Bounds on the charge dispersion of a superconducting island with Josephson energy −15 cos φ − 1.6 cos 2φ − 0.6 cos 3φ + 3 cos 6φ

A superconducting island has H = 4(n − g)² + V in units of its charging energy e²/2C, with V = −15 cos φ − 1.6 cos 2φ − 0.6 cos 3φ + 3 cos 6φ. The phase φ has period 2π, and n = −i d/dφ counts Cooper pairs, with no cut-off. The offset charge is g. Bound the charge dispersion, Δ, which is the ground energy at g = ½ minus that at g = 0.

Bounds, including derived ones, are rounded outwards (lower ones down, upper ones up). The relative width of Δ's interval comes from the printed numbers.

Gauging g away makes ψ periodic at g = 0 and antiperiodic at g = ½. Let E₀ be the lowest periodic level, and E₊ and E₋ the lowest even and odd antiperiodic ones, so that Δ = min(E₊, E₋) − E₀. In z = cos φ, V = 96z⁶ − 144z⁴ − 2.4z³ + 50.8z² − 13.2z − 1.4. Each of these states has the sign of a known function G, so μₜ = ∫zᵗ Gψ dφ are moments of a positive measure (Handy and Bessis). Write (H − E)Gh = GR, with primes for d/dz. Then ∫GRψ = 0 for h = zᵗ is their recursion, and their Hankel minors are nonnegative.
For E₀, with G = 1 and μ₀ = 1:
  R = (4z² − 4)h″ + 4zh′ + (96z⁶ − 144z⁴ − 2.4z³ + 50.8z² − 13.2z − 1.4 − E)h
  96μₜ₊₆ − 144μₜ₊₄ − 2.4μₜ₊₃ + 50.8μₜ₊₂ − 13.2μₜ₊₁ + [0.2(20t² − 7) − E]μₜ − 4t(t − 1)μₜ₋₂ = 0
  μ₆ = (7 + 5E + 66μ₁ − 254μ₂ + 12μ₃ + 720μ₄)/480
  μ₇ = (−13μ₁ + 5Eμ₁ + 66μ₂ − 254μ₃ + 12μ₄ + 720μ₅)/480
  μ₈ = (101 + 15E + 198μ₁ − 908μ₂ + 10Eμ₂ + 168μ₃ + 1652μ₄ + 24μ₅)/960
  μ₄μ₆ − μ₅² = (7μ₄ + 5Eμ₄ + 66μ₁μ₄ − 254μ₂μ₄ + 12μ₃μ₄ + 720μ₄² − 480μ₅²)/480 ≥ 0
For E₊, with G = cos(φ/2) and μ₀ = 1:
  R = (4z² − 4)h″ + (8z − 4)h′ + (96z⁶ − 144z⁴ − 2.4z³ + 50.8z² − 13.2z − 0.4 − E)h
  96μₜ₊₆ − 144μₜ₊₄ − 2.4μₜ₊₃ + 50.8μₜ₊₂ − 13.2μₜ₊₁ + [0.4(10t² + 10t − 1) − E]μₜ − 4tμₜ₋₁ − 4t(t − 1)μₜ₋₂ = 0
  μ₆ = (2 + 5E + 66μ₁ − 254μ₂ + 12μ₃ + 720μ₄)/480
  μ₇ = (20 − 38μ₁ + 5Eμ₁ + 66μ₂ − 254μ₃ + 12μ₄ + 720μ₅)/480
  μ₈ = (86 + 15E + 278μ₁ − 998μ₂ + 10Eμ₂ + 168μ₃ + 1652μ₄ + 24μ₅)/960
  μ₄μ₆ − μ₅² = (2μ₄ + 5Eμ₄ + 66μ₁μ₄ − 254μ₂μ₄ + 12μ₃μ₄ + 720μ₄² − 480μ₅²)/480 ≥ 0
For E₋, with G = sin(φ/2) and μ₀ = 1:
  R = (4z² − 4)h″ + (8z + 4)h′ + (96z⁶ − 144z⁴ − 2.4z³ + 50.8z² − 13.2z − 0.4 − E)h
  96μₜ₊₆ − 144μₜ₊₄ − 2.4μₜ₊₃ + 50.8μₜ₊₂ − 13.2μₜ₊₁ + [0.4(10t² + 10t − 1) − E]μₜ + 4tμₜ₋₁ − 4t(t − 1)μₜ₋₂ = 0
  μ₆ = (2 + 5E + 66μ₁ − 254μ₂ + 12μ₃ + 720μ₄)/480
  μ₇ = (−20 − 38μ₁ + 5Eμ₁ + 66μ₂ − 254μ₃ + 12μ₄ + 720μ₅)/480
  μ₈ = (86 + 15E + 118μ₁ − 998μ₂ + 10Eμ₂ + 168μ₃ + 1652μ₄ + 24μ₅)/960
  μ₄μ₆ − μ₅² = (2μ₄ + 5Eμ₄ + 66μ₁μ₄ − 254μ₂μ₄ + 12μ₃μ₄ + 720μ₄² − 480μ₅²)/480 ≥ 0

An h with R > 0 contradicts this, and so excludes E. For G = 1 and E = −9,
  h = z⁶ − z⁴ − 1.3z³ − z² − 1.4z − 0.4
  h′ = 6z⁵ − 4z³ − 3.9z² − 2z − 1.4
  h″ = 30z⁴ − 12z² − 7.8z − 2
  R = 96z¹² − 240z¹⁰ − 127.2z⁹ + 98.8z⁸ + 42z⁷ + 209.52z⁶ + 151.16z⁵ − 164.28z⁴ − 113.64z³ + 22.56z² + 20.24z + 4.96
R is positive for −1 < z < 1. Here h changes sign at z ≈ −0.340. Kept only where h < 0, so that hR < 0, the test function is a trial state of energy below E, so E₀ < −9.
For G = cos(φ/2) and E = −11.4,
  h = −z⁶ + 1.7z⁴ − 0.2z³ + 0.2z² + 0.4z + 0.68
  h′ = −6z⁵ + 6.8z³ − 0.6z² + 0.4z + 0.4
  h″ = −30z⁴ + 20.4z² − 1.2z + 0.4
  R = −96z¹² + 307.2z¹⁰ − 16.8z⁹ − 276.4z⁸ + 76.32z⁷ − 55.68z⁶ − 66.68z⁵ + 188.62z⁴ − 22.952z³ − 42.936z² + 1.824z + 4.28
R is positive for −1 < z < 1, with minimum 0.062 at z ≈ 0.937. As h > 0 too, the local energy E + R/h exceeds E, and E₊ > −11.4 (Barta).
The table has the best bounds found as more moments are used, each with an exactly checked h. Diagonalization guides the search for E.

moments up to | E₀ | E₊ | E₋ | Δ | seconds
z⁶ | [−17.5, 17.1] | [−16.5, 18.1] | [−16.5, 18.1] | ≤ 35.6 | 0.1
z⁸ | [−13.8, −6.0] | [−13.6, −7.4] | [−4.7, 5.0] | ≤ 6.4 | 0.2
z¹⁰ | [−13.5, −7.8] | [−13.3, −8.1] | [−1.6, 3.6] | ≤ 5.4 | 0.2
z¹² | [−11.5, −9.6] | [−11.3, −10.1] | [−0.6, 2.6] | ≤ 1.4 | 0.2
z¹⁶ | [−10.719, −10.665] | [−10.712, −10.668] | [0.551, 0.592] | ≤ 0.051 | 0.3
z²⁰ | [−10.69191, −10.69148] | [−10.69057, −10.69039] | [0.5715, 0.5729] | [0.00091, 0.00152] | 0.5
z²⁴ | [−10.691705, −10.691679] | [−10.690488, −10.690475] | [0.572204, 0.572241] | [0.001191, 0.001230] | 0.8
z²⁸ | [−10.69169204, −10.69169187] | [−10.69048152, −10.69048139] | [0.57222082, 0.57222094] | [0.00121035, 0.00121065] | 1

The last interval for Δ has a width of 2.5×10⁻⁴ times its midpoint. At g = ½ the ground state is even about φ = 0 in this gauge, and the first excitation energy lies in [11.26270221, 11.26270246].

The same method gives Δ as the capacitance is scaled, with V and the unit of energy kept. The factor 3 was not tried, as diagonalization gives too small a Δ there.

factor | Δ
0.5 | [0.042543, 0.042555]
1 | [0.00121035, 0.00121065]
2 | [0.0000080115, 0.0000080179]